Delsarte–Yudin bounds for 24 particles on the sphere S⁴ with the attractive–repulsive power law r³ − 5r

N = 24 classical particles lie on the unit sphere in ℝ⁵, and r is the chord between two. The energy E sums r³ − 5r over all 276 pairs, and E₀ is its minimum. Particles may coincide.

Bounds are rounded outwards (lower ones down, upper ones up). Gaps and the slack on the trial come from the printed bounds, and shares of the slack are rounded so that they add up.

Write r³ − 5r as f(t), with t = x·y = 1 − r²/2. The zonal polynomials of S⁴ are P₁ = t, P₂ = (5t² − 1)/4, P₃ = (7t³ − 3t)/4, P₄ = (21t⁴ − 14t² + 1)/8, P₅ = (33t⁵ − 30t³ + 5t)/8, … By the addition theorem, each structure factor S_k = 1 + (1/12) Σ_pairs P_k(t) is a sum of squares. For h = Σ c_k P_k,
E = 288 c₀ − 12 h(1) + Σ_pairs (f − h) + 12 Σ_(k≥1) c_k S_k,
so E₀ ≥ 288 c₀ − 12 h(1) if h ≤ f and c₁, c₂, … ≥ 0. Numerically f = −3.81 − 0.346 P₁ + 1.86 P₂ + 0.607 P₃ + 0.334 P₄ + 0.218 P₅ + 0.155 P₆ + … The negative P₁ term rules out h = f.

Linear programs find h, and interval arithmetic proves h ≤ f. The dual optimum (uncertified) gives a particle w partners at each contact point t, and its first negative S_k shows the least degree worth trying next.
degree | t (w) with w ≥ 0.01 | f(t) | lower bound | next S_k ≤ −0.002 (k ≤ 20) | seconds
1 | 0.167 (23) | −4.303 | −1187.8 | S₂ = −4.0 | 0.01
2 | 0.406 (23) | −4.155 | −1146.6 | S₃ = −3.3 | 0.04
3 | 0.016 (12.2), 0.594 (10.8) | −4.253, −3.774 | −1112.1 | S₅ = −0.054 | 0.03
5 | 0.026 (12.5), 0.6 (10.5) | −4.26, −3.757 | −1112.1 | S₆ = −0.048 | 0.04
7 | 0.021 (12.3), 0.488 (1.1), 0.606 (9.6) | −4.257, −4.023, −3.739 | −1112.1 | – | 0.04

The best of 300 descents has, numerically, 4 kinds of site (8 + 8 + 6 + 2), with t from −0.603 to 0.773. Its S_k start 6.2, 0.22, 0.21, 0.12, 0.065, 0.98. Its verified energy gives −1112.1 ≤ E₀ ≤ −1101.0. Random positions average −1051.4, so the correlation energy (the amount that the upper bound saves) is 49.6. Relative to the correlation energy, the gap is 175% at degree 1, 92% at 2, 22% at 3, 22% at 5 and 22% at 7.

A short certificate is exactly
h = −3.936 + 1.23 P₂ + 0.93 P₃,
with h ≤ f proved on 13 subintervals. It has h(1) = −1.776 against f(1) = 0, so E₀ ≥ −1112.3. Its slack on the trial is 11.3. From unrounded values, the S_k supply 49.9% of that, including S₂ (29.4%) and S₃ (20.5%). The table shares out the rest, assigning the trial's pairs to the nearest local minimum of f − h.
t | P₂, P₃ | f | h | pairs | share of slack
0.012 | −0.25, −0.009 | −4.251 | −4.252 | 135 | 44.7%
0.599 | 0.199, −0.073 | −3.759 | −3.760 | 141 | 5.4%

The same h gives E₀ ≥ −1.968N² + 0.888N for every N.
N | lower | upper
22 | −932.98 | −923.82
23 | −1020.7 | −1010.4
24 | −1112.3 | −1101.0
25 | −1207.8 | −1195.5
26 | −1307.3 | −1293.9